Model of an ion on its first red and second blue sidebands: lowest level of a sector

A doublet (σz = ±1, σ₊ = σ₋† = |↑⟩⟨↓|) couples to an untruncated oscillator a. In units of a's quantum,
H = a†a + 0.1σz + 1.5(aσ₊ + a†σ₋) + 0.1(a†²σ₊ + a²σ₋).
Enclose the lowest energy E among the states that H connects to |0,↑⟩ (no quanta).

Bounds are rounded outwards (lower ones down, upper ones up). Gaps, misses and percentage errors come from the printed numbers.

a²σ₋ annihilates |0,↑⟩, and a†σ₋ and a†²σ₊ alternately generate |0,↑⟩, |1,↓⟩, |3,↑⟩, |4,↓⟩, |6,↑⟩, …. In this chain d(n) = ⟨n|H|n⟩ and β(n) = ⟨n−1|H|n⟩², counting sites from 0.
|3j,↑⟩: d(2j) = 3j + 0.1, β(2j) = 0.01(3j)(3j−1).
|3j+1,↓⟩: d(2j+1) = (3j+1) − 0.1 = 3j + 0.9, β(2j+1) = 2.25(3j+1).
Thus d = 0.1, 0.9, 3.1, 3.9, 6.1, 6.9, 9.1, 9.9, … and β = 0, 2.25, 0.06, 9, 0.3, 15.75, 0.72, 22.5, ….

For any weight q > 0, a link can lower the energy by at most qψ(n)² + (β/q)ψ(n−1)², by a completed square. So H ≥ diag R, with R(n) = d(n) − q(n) − β(n+1)/q(n+1) and q(0) = 0. The weights q(2j) = 3j and q(2j+1) = 0.9(3j+1) give
R(2j) = 3j + 0.1 − 3j − 2.5 = −2.4,
R(2j+1) = 3j + 0.9 − 0.9(3j+1) − 0.01(3j+2) = 0.27j − 0.02.
So R = −2.4, −0.02, −2.4, 0.25, −2.4, … and E ≥ R(0) = −2.4.

Now keep sites 0 to 3 exact. For the tail, q(2j) = 0.5(3j) and q(2j+1) = 0.9(3j+1) give
R(2j) = 3j + 0.1 − 0.5(3j) − 2.5 = 1.5j − 2.4,
R(2j+1) = 3j + 0.9 − 0.9(3j+1) − 0.02(3j+2) = 0.24j − 0.04.
Beyond site 3, R(n) ≥ R(5) = 0.44 ≥ x = −1.063, so there the pivots of H − x, eliminated inwards by p(n) = d(n) − x − β(n+1)/p(n+1), are at least q(n). From q(4) = 3, rounding down:
p(3): 4.963 − 0.3/3 → 4.863
p(2): 4.163 − 9/4.863 → 2.312
p(1): 1.963 − 0.06/2.312 → 1.937
p(0): 1.163 − 2.25/1.937 → 0.001
All are positive, so E ≥ −1.063. The state ψ = (20, −15, 2, −1) has Σψ² = 630 and Σdψ² = 40 + 202.5 + 12.4 + 3.9 = 258.8, and the links subtract 2(300√2.25 + 30√0.06 + 2√9) ≥ 926.69, so ⟨H⟩ ≤ (258.8 − 926.69)/630 ≤ −1.06.

The coupling lowers the level by S = d(0) − E ≈ 1.16. Each row is a separate certificate, whose pivots keep more digits than the worked ones.
last site kept | lower (pivots) | upper (chain cut there) | gap/S | time
1 | −1.068 | −1.052 | 0.014 | 3 ms
2 | −1.0659 | −1.0577 | 0.0071 | 3 ms
3 | −1.06211 | −1.06195 | 1.4e-4 | 3 ms
4 | −1.062049 | −1.062013 | 3.1e-5 | 2 ms
6 | −1.06203885 | −1.06203873 | 1.0e-7 | 4 ms
7 | −1.0620388202 | −1.0620388181 | 1.8e-9 | 10 ms

The bound −2.4 misses by 115% of S, of which 67% is ⟨R⟩ − R(0) and 33% the dropped squares. Uncertified, ⟨a†a⟩ ≈ 0.392 and ⟨σz⟩ ≈ 0.251.

Second-order perturbation theory about site 0 gives 0.1 − 2.25/0.8 ≈ −2.713, which is too low by 142% of S. Fourth order adds (2.25/0.8²)(2.25/0.8 − 0.06/3) ≈ 9.817, and the sum, 7.104, is too high by 704% of S.

With the couplings scaled by λ, new round weights, and the miss and S taken from each row's upper bound:
λ | bound from the least R | E | its miss/S
0.25 | −0.0875 | [−0.0485, −0.0484] | 26%
0.5 | −0.525 | [−0.352, −0.351] | 39%
1.5 | −5.53 | [−1.83, −1.82] | 193%
2 | −9.90 | [−2.93, −2.92] | 231%
3 | −22.40 | [−7.31, −7.30] | 204%